Freezing one spin at a time: a lower bound for an acyclic C₁₄H₁₆ dianion in the Hubbard model

The neutral parent is C₁₄H₁₆, with the SMILES C=CC(=C)C=C(C(=C)C=C)C(=C)C=C. Its 14 carbons, numbered in that order, have one π orbital each, and the 13 bonds are 1–2–3–4, 5–6–7–8, 9–10, 11–12, 13–14, 3–5, 6–11, 7–9 and 11–13. The Hamiltonian is H = −t Σ hᵢⱼ + U Σ nᵢ↑nᵢ↓, where hᵢⱼ = Σσ (c†ᵢσ cⱼσ + h.c.) hops along a bond. Here t = 1 and U = 3, so energies are in units of t.

We bound E₀, the lowest energy of this finite lattice model with 16 π electrons, from below using only 14×14 matrices.

Bounds are rounded outwards (lower ones down, upper ones up), unless marked “about”. Gaps and percentages come from the printed numbers.

The Hückel levels are ±2.259, ±1.807, ±1.618, ±1, ±0.716, ±0.618 and ±0.342, so 16 free electrons close a shell below a gap of 0.276. Minimizing the one-body part and the interaction separately gives about −10.04. From above, the best determinant found, with Sᶻ = 1, gives −2.958 and a matrix-product state of bond dimension 200 gives E₀ ≤ −4.489, a correlation energy of 1.531.

Every multiplet has a state with eight electrons of each spin. Write H = H↑ + H↓, where H↑ has the up spins' one-body terms and half of the interaction. The down electrons don't move in H↑ (a Falicov–Kimball model), so its minimum is found by freezing them on eight atoms, raising those by 1.5, and filling the lowest eight levels. H↓ has the same minimum. There are 3,003 patterns, in 1,579 symmetry classes, and all were bounded in interval arithmetic in 0.2 s. These are the lowest eight and the highest two. A bond is cut if just one of its ends holds a frozen electron.

frozen on | equivalent patterns | bonds cut | moving electrons there | energy ≥
{1, 3, 7, 9, 10, 11, 13, 14} | 1 | 8 | 2.96 | −2.7827
{1, 2, 3, 7, 9, 10, 11, 14} | 2 | 8 | 2.97 | −2.7797
{2, 3, 5, 7, 9, 10, 11, 14} | 2 | 9 | 2.92 | −2.7731
{1, 3, 6, 7, 9, 10, 11, 13} | 2 | 8 | 2.92 | −2.7702
{1, 3, 6, 7, 8, 9, 11, 13} | 2 | 8 | 2.88 | −2.7598
{1, 2, 3, 6, 7, 10, 11, 13} | 2 | 8 | 2.94 | −2.7553
{1, 2, 3, 6, 7, 8, 9, 13} | 2 | 7 | 2.90 | −2.7549
{1, 3, 6, 7, 9, 10, 11, 14} | 2 | 9 | 2.95 | −2.7529
{1, 2, 4, 5, 8, 10, 12, 14} | 1 | 8 | 3.51 | −1.7885
{1, 4, 5, 6, 8, 10, 12, 14} | 1 | 9 | 3.50 | −1.7391

With {1, 3, 7, 9, 10, 11, 13, 14} frozen, the filled levels are −1.714, −1.106, −0.645, −0.452, −0.199, 0.322, 0.363 and 0.648, and the next is 1.771. Before rounding, the filled levels add up to the table's first energy, so E₀ ≥ 2×(−2.7827) = −5.5654. That closes 81% of the distance from −10.04 to the upper bound and leaves 70% of the correlation energy.

Nothing yet makes the frozen and the moving electrons share one density, as the two spins do at Sᶻ = 0 in any multiplet. Adding Σ wᵢ(nᵢ↑ − nᵢ↓) to H↑ and subtracting it from H↓ leaves H unchanged, and keeps the halves mirror images. A moving electron now pays wᵢ and a frozen one −wᵢ. The table gives mean densities per spin and atom for the pattern above, each rounded on its own, and tuned values of w, with w₁ = 0.

equivalent atoms | frozen | moving | trial state | w
1 | 1 | 0.18 | 0.53 | 0
2 | 0 | 0.77 | 0.52 | −0.06
3 | 1 | 0.31 | 0.58 | −0.08
4 | 0 | 0.89 | 0.62 | 0.06
5 | 0 | 0.85 | 0.63 | 0.01
6 | 0 | 0.78 | 0.59 | −0.04
7, 11 | 1 | 0.33 | 0.58 | −0.08
8, 12 | 0 | 0.88 | 0.60 | 0.05
9, 13 | 1 | 0.52 | 0.53 | −0.06
10, 14 | 1 | 0.39 | 0.55 | 0

lowest patterns now | bonds cut | filled levels' sum ≥ | Σw over the pattern | energy ≥
{1, 3, 5, 6, 8, 9, 10, 13} | 9 | −2.7135 | −0.18 | −2.5335
{1, 2, 3, 4, 6, 8, 9, 13} | 9 | −2.7233 | −0.19 | −2.5333
{1, 3, 4, 5, 6, 8, 9, 11} | 8 | −2.6730 | −0.14 | −2.5330
{1, 3, 4, 6, 8, 9, 10, 13} | 10 | −2.6627 | −0.13 | −2.5327
{1, 2, 4, 5, 6, 8, 9, 11} | 9 | −2.6526 | −0.12 | −2.5326
{3, 5, 6, 8, 9, 10, 12, 13} | 9 | −2.6625 | −0.13 | −2.5325

So E₀ ≥ 2×(−2.5335) = −5.0670, and the gap shrinks by 46%, to 38% of the correlation energy. For other U and electron numbers N the same steps give:

U | N | a lowest pattern at w = 0 | bonds cut | E₀ ≥ | with tuned w | E₀ ≤ (determinant)
−4 | 16 | {2, 4, 5, 6, 8, 9, 12, 13} | 12 | −40.223 | −40.054 | −37.667
0.5 | 16 | {2, 3, 7, 9, 10, 11, 13, 14} | 7 | −14.029 | −13.827 | −13.713
2 | 16 | {1, 3, 7, 9, 10, 11, 13, 14} | 8 | −8.670 | −8.241 | −6.912
4 | 16 | {1, 3, 6, 7, 8, 9, 11, 13} | 8 | −2.751 | −2.201 | 0.403
8 | 16 | {3, 6, 7, 8, 9, 11, 12, 13} | 6 | 6.815 | 7.694 | 10.759
16 | 16 | {2, 3, 4, 5, 6, 7, 9, 11} | 5 | 23.871 | 24.641 | 27.632
3 | 14 | {1, 3, 6, 8, 9, 12, 13} | 13 | −9.908 | −9.908 | −7.573
3 | 18 | {1, 2, 3, 5, 6, 7, 9, 11, 13} | 5 | −0.724 | 0.148 | 2.096